Charge transfer with five strictly correlated electrons on 10 sites of a square lattice

A finite lattice model has five electrons, at most one per site. The sites are A (0,0), B (1,0), C (2,0), D (3,0), E (4,0), F (1,1), G (2,1), H (3,1), J (4,1), K (4,2):

  A B C D E
    F G H J
          K

The gate-screened pair energy 200(1/r − 1/√(r² + 9)) is rounded to w = 137, 81, 45, 36, 22, 20, 17, 13, 10, 9, 8 at squared distances r² = 1, 2, 4, 5, 8, 9, 10, 13, 16, 17, 20. For 0 ≤ x ≤ 0.8 the mean occupations are ρ = A 0.2 + x, B 0.5, C 0.9 − x, D 1 − x, E 0.3, F 0.3, G 0.5, H 0.1 + x, J 0.6, K 0.6. A plan is a mixture of configurations (lists of occupied sites) with these means, and V(x) is the least mean repulsion of any plan.

The pair energies are
    B   C   D   E   F   G   H   J   K
A 137  45  20  10  81  36  17   9   8
B     137  45  20 137  81  36  17  13
C         137  45  81 137  81  36  22
D             137  36  81 137  81  36
E                  17  36  81 137  45
F                     137  45  20  17
G                         137  45  36
H                             137  81
J                                 137

Lower bounds. For a potential u on the sites, let c be the least of repulsion minus summed u over the 252 configurations. Averaging over a plan gives V(x) ≥ c + Σ u_i ρ_i(x), a line of slope u_A + u_H − u_C − u_D. Each u below is optimal at the stated x, and a configuration that attains c is in brackets.
1. At x = 0, u = (0, 170, 294, 263, 99, 112, 193, 193, 129, 57) has c = 546 − 798 = −252 (ACDFJ) and Σuρ = 903.3 − 364x, so V ≥ 651.3 − 364x.
2. At x = 0.8, u = (12, 95, 76, 76, 0, 49, 130, 214, 144, 70) has c = 448 − 391 = 57 (ABEHK) and Σuρ = 423.8 + 74x, so V ≥ 480.8 + 74x.
3. Lines 1 and 2 cross at x ≈ 0.39, where u = (0, 126, 201, 214, 71, 80, 161, 220, 128, 20) has c = 552 − 629 = −77 (ABDGJ) and Σuρ = 694.5 − 195x, so V ≥ 617.5 − 195x.
4. Lines 1 and 3 cross at x = 0.2, where u = (0, 135, 225, 259, 101, 89, 170, 235, 143, 35) has c = 546 − 716 = −170 (ACDFJ) and Σuρ = 801.3 − 249x, so V ≥ 631.3 − 249x.
5. Lines 2 and 3 cross at x ≈ 0.51, where u = (12, 95, 82, 82, 0, 43, 130, 182, 106, 32) has c = 552 − 425 = 127 (ABDGJ) and Σuρ = 384.6 + 30x, so V ≥ 511.6 + 30x.
6. Lines 1 and 4 cross at x ≈ 0.17, where u = (0, 170, 282, 251, 87, 118, 199, 199, 129, 57) has c = 546 − 780 = −234 (ACDFJ) and Σuρ = 882.3 − 334x, so V ≥ 648.3 − 334x.
7. Lines 3 and 4 cross at x ≈ 0.26, where u = (0, 126, 201, 229, 86, 80, 161, 220, 128, 20) has c = 552 − 644 = −92 (ABDGJ) and Σuρ = 714 − 210x, so V ≥ 622 − 210x.
8. Lines 3 and 5 cross at x ≈ 0.47, where u = (0, 105, 154, 154, 37, 80, 180, 205, 94, 20) has c = 552 − 533 = 19 (ABDGJ) and Σuρ = 559.1 − 103x, so V ≥ 578.1 − 103x.
9. Lines 4 and 7 cross at x ≈ 0.24, where u = (0, 126, 207, 241, 92, 80, 161, 226, 134, 26) has c = 546 − 662 = −116 (ACDFJ) and Σuρ = 741 − 222x, so V ≥ 625 − 222x.
10. Lines 3 and 8 cross at x ≈ 0.43, where u = (0, 105, 180, 180, 37, 80, 180, 205, 94, 20) has c = 552 − 559 = −7 (ABDGJ) and Σuρ = 608.5 − 155x, so V ≥ 601.5 − 155x.

Upper bounds. At both ends, and wherever the highest line changes, a plan attains it:
x = 0: 0.2 ACDGJ + 0.2 BCDGJ + 0.2 CDEFK + 0.1 BCDHK + 0.1 BCDJK + 0.1 BDEGK + 0.1 CDFJK costs 0.2·627 + 0.2·797 + 0.2·573 + 0.1·725 + 0.1·661 + 0.1·530 + 0.1·603 = 651.3.
Lines 1 and 6, x = 3/30 = 0.1: 0.2 ACDGJ + 0.2 BDEGK + 0.2 CDFJK + 0.1 ACDFJ + 0.1 BCDGJ + 0.1 BCDHK + 0.1 BCEHK costs 0.2·627 + 0.2·530 + 0.2·603 + 0.1·546 + 0.1·797 + 0.1·725 + 0.1·561 = 614.9.
Lines 6 and 4, x = 17/85 = 0.2: 0.2 ACDFJ + 0.2 ACDGJ + 0.2 BCEHK + 0.2 BDGJK + 0.1 BDEGK + 0.1 CDFHK costs 0.2·546 + 0.2·627 + 0.2·561 + 0.2·572 + 0.1·530 + 0.1·673 = 581.5.
Lines 4 and 9, x = 6.3/27 = 7/30: 7/30 ACDGJ + 0.2 BDGJK + 1/6 ACDFJ + 1/6 BCEHK + 1/15 BDEGK + 1/15 BDFHK + 1/15 CEFHK + 1/30 ACDHK costs (7/30)·627 + 0.2·572 + (1/6)·546 + (1/6)·561 + (1/15)·530 + (1/15)·583 + (1/15)·515 + (1/30)·584 = 573.2.
Lines 9 and 7, x = 3/12 = 0.25: 0.25 ACDGJ + 0.2 BDGJK + 0.15 ACDFJ + 0.15 BCEHK + 0.1 BDFHK + 0.05 ACEHK + 0.05 BDEGK + 0.05 CEFHK costs 0.25·627 + 0.2·572 + 0.15·546 + 0.15·561 + 0.1·583 + 0.05·435 + 0.05·530 + 0.05·515 = 569.5.
Lines 7 and 3, x = 4.5/15 = 0.3: 0.2 ACDGJ + 0.2 BDGJK + 0.1 ABDGJ + 0.1 ACDFJ + 0.1 ACEHK + 0.1 BCEHK + 0.1 BDFHK + 0.1 CEFHK costs 0.2·627 + 0.2·572 + 0.1·552 + 0.1·546 + 0.1·435 + 0.1·561 + 0.1·583 + 0.1·515 = 559.
Lines 3 and 10, x = 16/40 = 0.4: 0.2 ABDGJ + 0.2 ACEHK + 0.2 BDGJK + 0.1 ACDGJ + 0.1 ACFHJ + 0.1 BDFHK + 0.1 CEFHK costs 0.2·552 + 0.2·435 + 0.2·572 + 0.1·627 + 0.1·552 + 0.1·583 + 0.1·515 = 539.5.
Lines 10 and 8, x = 23.4/52 = 0.45: 0.25 ABDGJ + 0.2 ACEHK + 0.2 BDGJK + 0.15 ACFHJ + 0.1 CEFHK + 0.05 ADFHK + 0.05 BDGHK costs 0.25·552 + 0.2·435 + 0.2·572 + 0.15·552 + 0.1·515 + 0.05·478 + 0.05·683 = 531.75.
Lines 8 and 5, x = 66.5/133 = 0.5: 0.2 ABDGJ + 0.2 ACEHK + 0.2 ACFHJ + 0.2 BDGJK + 0.1 ADFHK + 0.1 BEGHK costs 0.2·552 + 0.2·435 + 0.2·552 + 0.2·572 + 0.1·478 + 0.1·566 = 526.6.
Lines 5 and 2, x = 30.8/44 = 0.7: 0.2 ABEHK + 0.2 ABGHJ + 0.2 ACFHJ + 0.2 ADGJK + 0.1 ADFHK + 0.1 BEGHK costs 0.2·448 + 0.2·652 + 0.2·552 + 0.2·489 + 0.1·478 + 0.1·566 = 532.6.
x = 0.8: 0.4 ABGHJ + 0.2 AEFHK + 0.1 ABEHK + 0.1 ACHJK + 0.1 ADFHK + 0.1 ADGJK costs 0.4·652 + 0.2·402 + 0.1·448 + 0.1·573 + 0.1·478 + 0.1·489 = 540.
Mixing neighbouring plans attains it in between, so V is exact throughout. Its greatest sag below its end-to-end chord is 56.94, and relative to that the largest gap was 56% with 2 lines, 15% with 3 or 4, 6.9% with 5 to 7 and 2.0% with 8 or 9.

At a kink two potentials are optimal, so their difference stops a combination of counts n from fluctuating:
x | slope | in every optimal plan
0.1 | −364 → −334 | n(FGH) − 2n(CDE) = −3
0.2 | −334 → −249 | 65n(H) + 43n(EJ) + 37n(D) + 29n(A) + 7n(K) − 6n(B) − 28n(C) = 81, and also n(AK) = 1
7/30 | −249 → −222 | n(A) − n(CD) = −1
0.25 | −222 → −210 | n(ABFG) − n(D) = 1
0.3 | −210 → −195 | n(DE) = 1
0.4 | −195 → −155 | 53n(G) + 34n(AFK) + 19n(H) + 13n(BC) = 100, and also n(BC) = 1
0.45 | −155 → −103 | n(CD) = 1
0.5 | −103 → 30 | 84n(CD) + 62n(G) + 49n(EF) + 35n(H) + 22n(B) = 168, and also n(BCDH) = 2
0.7 | 30 → 74 | 19n(JK) + 16n(H) + 3n(F) − 3n(CD) = 35, and also n(HJK) = 2
For any bias b between −103 and 30, V(x) − bx is least at x = 0.5.